Second-order bounds on the quadrupole moment Θ_xx of hypofluorous acid

Hypofluorous acid, HOF, lies in the yz plane, with z pointing from O to F and H on the +y side. It has O–H = 0.97 Å, O–F = 1.42 Å and ∠HOF = 98°. Ĥ is the Coulomb Hamiltonian of 14 electrons (4 more are frozen) in 9 orbitals: 3a′² 4a′² 5a′² 1a″² 6a′² 7a′² 2a″² of Hartree–Fock (RHF) in cc-pVDZ, and the 2 virtual combinations closest to the STO-3G space. Its rounded integrals define a finite-basis problem, not the continuum one. Energies are in Eh, with totals counted from E(RHF) = −174.746 Eh. The Fock levels are 3a′ −1.648 (75% on F), 4a′ −1.311 (62% on O), 5a′ −0.772 (49% on O), 1a″ −0.717 (72% on F), 6a′ −0.679 (66% on F), 7a′ −0.599 (53% on F), 2a″ −0.536 (72% on O), 8a′ 0.269 (58% on O) and 9a′ 0.494 (64% on H). Percentages are uncertified weights of orbitals on atoms and, below, of vectors in excitations i → a of the RHF determinant (only the largest are listed).

ψ is the lowest of 302 ¹A′ states (in Cs), and A is the quadrupole moment Θ_xx, ½Σq(3x² − r²) over all charges q, about the centre of nuclear charge (in ea₀²). Operators are projected on these states. Enclose ⟨A⟩ in ψ with a width quadratic in the error of the trial states φ: the normalized Møller–Plesset wavefunctions through a given order. A sharp floor under the second level may be used. Bounds are rounded outwards. Widths are taken from the printed bounds; other table entries, intermediate steps and diagnostics use unrounded values.

As exceptions, shares of the width and ratios quoted in the text come from the printed numbers. The bound s on the sine of φ's angle to ψ is rounded up.

The one-electron matrix of A has the rounded eigenvalues 0.046, 0.157, 0.383, 0.418, 1.121, 1.281, 1.874, 1.933, 3.238, and the nuclei and frozen electrons add −14.510. Filling the unrounded ones from either end with 7 pairs gives A₋ = −3.96 ≤ A ≤ A₊ = 5.99. The second ¹A′ level (72% 7a′ → 8a′), rounded down, is β = 0.220. A verified Cholesky factorization of Ĥ − β plus a rank-one term proves that only ψ lies below it (this step needs the whole matrix, and is not timed below). Let E and a be the means in φ, r = (Ĥ − E)φ, σ = ‖r‖ and f = (A − a)φ. By Temple and Eckart, the sine of φ's angle to ψ is at most s = σ/√(σ² + (β − E)²).

For x ⊥ φ, subtracting [Ĥ, |x⟩⟨φ| − |φ⟩⟨x|] from A leaves ⟨A⟩ unchanged since ψ is an eigenstate (the hypervirial theorem). In φ, the mean becomes a′ = a − 2⟨r, x⟩ and the spread ρ = ‖f − Kx‖, where K is Ĥ − E projected off φ. Splitting ψ along and across φ then puts ⟨A⟩ between a′ ∓ 2sρ + s²(A∓ − a′ ∓ 2σ‖x‖), and solving Kx ≈ f removes the term linear in s.

Order 4 has E = −0.0821 and σ = 0.01117, so s = 0.01117/√(0.01117² + 0.3021²) ≈ 0.0370. It has a = −1.1040, ‖f‖ = 1.560 and ⟨r, f⟩ = −0.000541. On f, K has mean 1.0629 and root mean square 1.0938, so the best multiple is x = (1.0629/1.0938²) f = 0.888 f, with ρ = 1.560×√(1 − (1.0629/1.0938)²) ≈ 0.368. With x minimizing ρ among m vectors f, Kf, …:
m | ms | ρ | ‖x‖ | a′ | 2sρ | lower | upper
0 | – | 1.56 | 0 | −1.1040 | 0.115 | −1.23 | −0.97
1 | 2 | 0.368 | 1.39 | −1.1031 | 0.0272 | −1.135 | −1.066
2 | 8 | 0.171 | 1.53 | −1.1034 | 0.0126 | −1.121 | −1.081
4 | 14 | 0.0565 | 1.61 | −1.1037 | 0.00418 | −1.112 | −1.089
8 | 20 | 0.0111 | 1.63 | −1.1037 | 0.000819 | −1.109 | −1.093
16 | 26 | 0.000432 | 1.63 | −1.1038 | 3.19×10⁻⁵ | −1.108 | −1.094

At m = 8 the bounds are −1.1037 − 0.000819 − 0.00137×(2.856 + 0.036) and −1.1037 + 0.000819 + 0.00137×(7.094 + 0.036). The two terms in ρ are then 10% of the width, against 88% at m = 0. The last x is 31% 4a′ → 8a′, 25% 5a′ → 9a′ and 18% 7a′ → 9a′, and its largest contributions to a′ − a are −0.0023 (4a′ → 8a′), 0.0014 (7a′ → 9a′) and 0.0012 (5a′ → 9a′).

Diagonalization gives −1.103790, from which these errors are counted. Each row uses the first m within 15% of its best width (before clipping to A's range), and the last column divides its width by 0.0381, the distance from RHF's −1.1419 to the uncertified true −1.1038 (A₋ or A₊ marks a bound no better than that):
φ | dimension | σ | s | error of a | of the last a′ | width at m = 0 | m used | lower | upper | relative width
RHF | 1 | 0.366 | 0.858 | −0.038 | −0.020 | 9.9 | 2 | A₋ | A₊ | 260
order 1 | 76 | 0.119 | 0.378 | −0.026 | −0.0013 | 3.9 | 4 | −1.7 | 0.1 | 47
order 2 | 302 | 0.0526 | 0.173 | −0.013 | −0.00019 | 1.5 | 4 | −1.22 | −0.86 | 9.4
order 3 | 302 | 0.0242 | 0.0802 | −0.0038 | −7.0×10⁻⁵ | 0.57 | 8 | −1.125 | −1.055 | 1.8
order 4 | 302 | 0.0112 | 0.0370 | −0.00023 | −2.8×10⁻⁵ | 0.26 | 8 | −1.109 | −1.093 | 0.42
order 6 | 302 | 0.00251 | 0.00831 | 0.00068 | −5.4×10⁻⁶ | 0.054 | 16 | −1.10401 | −1.10329 | 0.019
order 8 | 302 | 0.000694 | 0.00230 | 0.00024 | −1.2×10⁻⁶ | 0.015 | 16 | −1.103809 | −1.103752 | 0.0015

From order 1 to order 8, s falls 160-fold, the plain width 260-fold and the corrected one 32000-fold. The RHF value, −1.1419092, is first excluded by order 3, and order 8 proves that correlation in this space raises ⟨A⟩ by 0.038100 to 0.038158 ea₀². ⟨A⟩ is negative, as order 2 is the first to prove. Of the uncertified shift, 0.0381, changes of occupation (chiefly 5a′ −0.019, 6a′ −0.060, 7a′ −0.020, 8a′ +0.087 and 9a′ +0.026) supply 0.0055. The other 0.0326 is off-diagonal, A_pq times the density matrix, with its largest terms from 4a′–8a′ (2×0.772×(−0.0203) ≈ −0.031), 5a′–9a′ (2×0.605×0.0210 ≈ 0.025) and 7a′–9a′ (2×0.419×0.0247 ≈ 0.021).

Changing O–F from 1.42 Å, with new orbitals, order 8 gives:
O–F | RHF | range | s | m | ρ | a′ | lower | upper
1.20 Å | −0.817 | [−3.5, 5.77] | 0.00053 | 16 | 5.4×10⁻⁵ | −0.7661316 | −0.7661324 | −0.7661296
1.70 Å | −1.474 | [−4.5, 6.3] | 0.011 | 16 | 0.0026 | −1.4388 | −1.4393 | −1.4378
1.90 Å | −1.656 | [−4.9, 6.5] | 0.028 | 16 | 0.0053 | −1.6022 | −1.6051 | −1.5955
2.30 Å | −1.889 | [−5.6, 7.5] | 0.29 | 8 | 0.059 | −1.8 | −2.2 | −0.9

So ⟨A⟩ falls at each step up to 1.90 Å.